A quantum dot of 18 unit cubes in three layers

Layer 1:
· A B ·
· C D ·
E F · ·

Layer 2:
· G H I
· J K L
M N O ·

Layer 3:
· · · ·
· P Q R
· · · ·

Layers are stacked along z, with x to the right and y up the page. Bound the lowest eigenvalue λ of the continuum −∇² in the union of A to R, with ψ = 0 on its surface. Then bound the probabilities of some well-occupied cubes.

Bounds, including those on probabilities, are rounded outwards (lower ones down, upper ones up). Gaps and the probabilities' ranges come from the printed bounds.

Enlarging the dot lowers λ, so the enclosing 4×3×3 box gives λ ≥ π²(1/16 + 1/9 + 1/9) ≥ 2.810. The ball of the same volume 18, with a radius just under 1.6258, lies lower too (Faber–Krahn), so λ ≥ π²/1.6258² ≥ 3.733. Along a wall-to-wall chord of length ℓ, the kinetic energy is at least π²/ℓ² per unit probability. Summed over the axis-parallel chords through a point, 1/ℓ² is 1/9 + 1/9 + 1/9 = 1/3 in J and K; 1/9 + 1/9 + 1/4 = 17/36 in C, G, H and N; 1/9 + 1/4 + 1/4 = 11/18 in A, D, F and L; 1/4 + 1/4 + 1/4 = 3/4 in B; 1/9 + 1/9 + 1 = 11/9 in O, P and Q; 1/9 + 1/4 + 1 = 49/36 in I, M and R; and no less in E. So λ ≥ π²/3 ≥ 3.289.

A plane section, which costs at least its own lowest level (certified separately), can replace two of the chords. Each cube then pays for its section and for the chord normal to it.

normal | sections and their lower bounds | a cheapest cube | λ ≥
x | ACFGJNP 3.26; BDHKOQ 4.31; ILR 9.58; EM 12.33 | G: 3.26 + π²/9 | 4.35
y | CDJKLPQR 2.72; ABGHI, EFMNO 4.69 | C: 2.72 + π²/9 | 3.81
z | GHIJKLMNO 2.68; ABCDEF 4.66; PQR 10.96 | J: 2.68 + π²/9 | 3.77

The inscribed 2×2×2 box ABCDGHJK gives λ ≤ 3π²/4 ≤ 7.403. A better trial state mixes the normalized ground states of four boxes, each extended by zero: u₁ on ABCDGHJK (2×2×2, level 7.403), u₂ on ACFGJN (1×3×2, level 13.44), u₃ on GHJKNO (2×3×1, level 13.44) and u₄ on JKLPQR (3×1×2, level 13.44). Where they overlap, (∫uᵢuⱼ, ∫∇uᵢ·∇uⱼ) is (0.486, 2.94) for u₁u₂ and u₁u₃; (0.154, 0.170) for u₁u₄; (0.360, 2.18) for u₂u₃; (0.0816, −0.0223) for u₂u₄; (0.348, 1.63) for u₃u₄. These are rounded to the safe side, and ψ = 10u₁ + u₂ + u₃ + 2u₄ has ∫ψ² ≥ 134.0384 and ∫|∇ψ|² ≤ 956.1308, so λ ≤ 7.134.

Hersch's method gives each shared face its own number p, and adds p∫ψ² over that face to the energy on one side and −p∫ψ² on the other, which changes nothing in total. Each cube then separates into intervals with these Robin coefficients at their ends (∞ at walls), and λ is at least the lowest cube's level. The table gives each interval's two coefficients and its ground state, with rounded constants and coordinates measured within the cube, and adds up the exact levels, each rounded down.

cube | x ends: ground state | y | z | level ≥
A | (∞, −0.3): sin(1.35x) | (−0.2, ∞): sin(1.43(1−y)) | (∞, −0.3): sin(1.35z) | 1.82 + 2.05 + 1.82 = 5.69
B | (0.3, ∞): sin(1.74(1−x)) | (−0.4, ∞): sin(1.26(1−y)) | (∞, −0.6): sin(1.05z) | 3.03 + 1.59 + 1.10 = 5.72
C | (∞, 0.2): sin(1.69x) | (1.1, 0.2): cos(1.02y − 0.82) | (∞, −0.3): sin(1.35z) | 2.85 + 1.03 + 1.82 = 5.70
D | (−0.2, ∞): sin(1.43(1−x)) | (∞, 0.4): sin(1.79y) | (∞, −0.8): sin(0.759z) | 2.05 + 3.20 + 0.57 = 5.82
E | (∞, −2.6): sinh(2.57x) | (∞, ∞): sin(πy) | (∞, 0.1): sin(1.63z) | −6.61 + 9.86 + 2.66 = 5.91
F | (2.6, ∞): sin(2.40(1−x)) | (∞, −1.1): sinh(0.553y) | (∞, −0.9): sin(0.542z) | 5.74 − 0.31 + 0.29 = 5.72
G | (∞, −0.3): sin(1.35x) | (−0.7, ∞): sin(0.921(1−y)) | (0.3, ∞): sin(1.74(1−z)) | 1.82 + 0.84 + 3.03 = 5.69
H | (0.3, 2): sin(1.25(1−x) + 0.56) | (−0.8, ∞): sin(0.759(1−y)) | (0.6, ∞): sin(1.88(1−z)) | 1.55 + 0.57 + 3.53 = 5.65
I | (−2, ∞): sinh(1.92(1−x)) | (−1.1, ∞): sinh(0.553(1−y)) | (∞, ∞): sin(πz) | −3.67 − 0.31 + 9.86 = 5.88
J | (∞, 0): sin(πx/2) | (1.1, 0.7): cos(1.24y − 0.73) | (0.3, 2.5): sin(1.31(1−z) + 0.48) | 2.46 + 1.53 + 1.72 = 5.71
K | (0, 2): cos(1.08x) | (2.4, 0.8): sin(1.50y + 0.56) | (0.8, 2.3): sin(1.49(1−z) + 0.57) | 1.15 + 2.25 + 2.21 = 5.61
L | (−2, ∞): sinh(1.92(1−x)) | (∞, 1.1): sin(2.06y) | (∞, 2.1): sin(2.31z) | −3.67 + 4.24 + 5.33 = 5.90
M | (∞, −2.5): sinh(2.46x) | (∞, ∞): sin(πy) | (−0.1, ∞): sin(1.50(1−z)) | −6.08 + 9.86 + 2.26 = 6.04
N | (2.5, 0.5): sin(1.40x + 0.51) | (∞, −1.1): sinh(0.553y) | (0.9, ∞): sin(1.99(1−z)) | 1.96 − 0.31 + 3.97 = 5.62
O | (−0.5, ∞): sin(1.17(1−x)) | (∞, −2.4): sinh(2.36y) | (∞, ∞): sin(πz) | 1.35 − 5.56 + 9.86 = 5.65
P | (∞, −0.2): sin(1.43x) | (∞, ∞): sin(πy) | (−2.5, ∞): sinh(2.46(1−z)) | 2.05 + 9.86 − 6.08 = 5.83
Q | (0.2, 1): cos(0.990x − 0.20) | (∞, ∞): sin(πy) | (−2.3, ∞): sinh(2.25(1−z)) | 0.97 + 9.86 − 5.06 = 5.77
R | (−1, ∞): (1−x) | (∞, ∞): sin(πy) | (−2.1, ∞): sinh(2.03(1−z)) | 9.86 − 4.12 = 5.74

Hence λ ≥ 5.61, set by K, which beats the planes' 4.35. Subdividing tightens this. Each row below uses the optimal p on its grid for the lower bound, and Rayleigh–Ritz with piecewise triquadratic functions for the upper one. Graded parts grow as 1:3:5 from both ends.

parts per side | numbers p | functions | lower | upper | gap/upper | time
1 | 28 | 59 | 5.71 | 6.41 | 11% | 8 ms
2 equal | 328 | 775 | 5.90 | 6.32 | 6.6% | 40 ms
4 equal | 3040 | 7631 | 6.07 | 6.28 | 3.3% | 0.7 s
4 graded | 3040 | 7631 | 6.12 | 6.26 | 2.2% | 0.7 s
6 graded | 10728 | 27479 | 6.183 | 6.253 | 1.1% | 7.9 s

Add a potential ±v where the ground state has probability P. As a trial state it gives λ(±v) ≤ λ ± vP, so with λ ≤ 6.253, Hersch's lower bounds on λ(+v) and λ(−v) confine P.

place | v | λ(+v) ≥ | λ(−v) ≥ | proved range of P | best trial state
K | 2 | 6.536 | 5.581 | 14.1% to 33.6% | 22.9%
J | 2 | 6.448 | 5.701 | 9.7% to 27.6% | 18.4%
H | 5 | 6.504 | 5.359 | 5.0% to 17.9% | 10.5%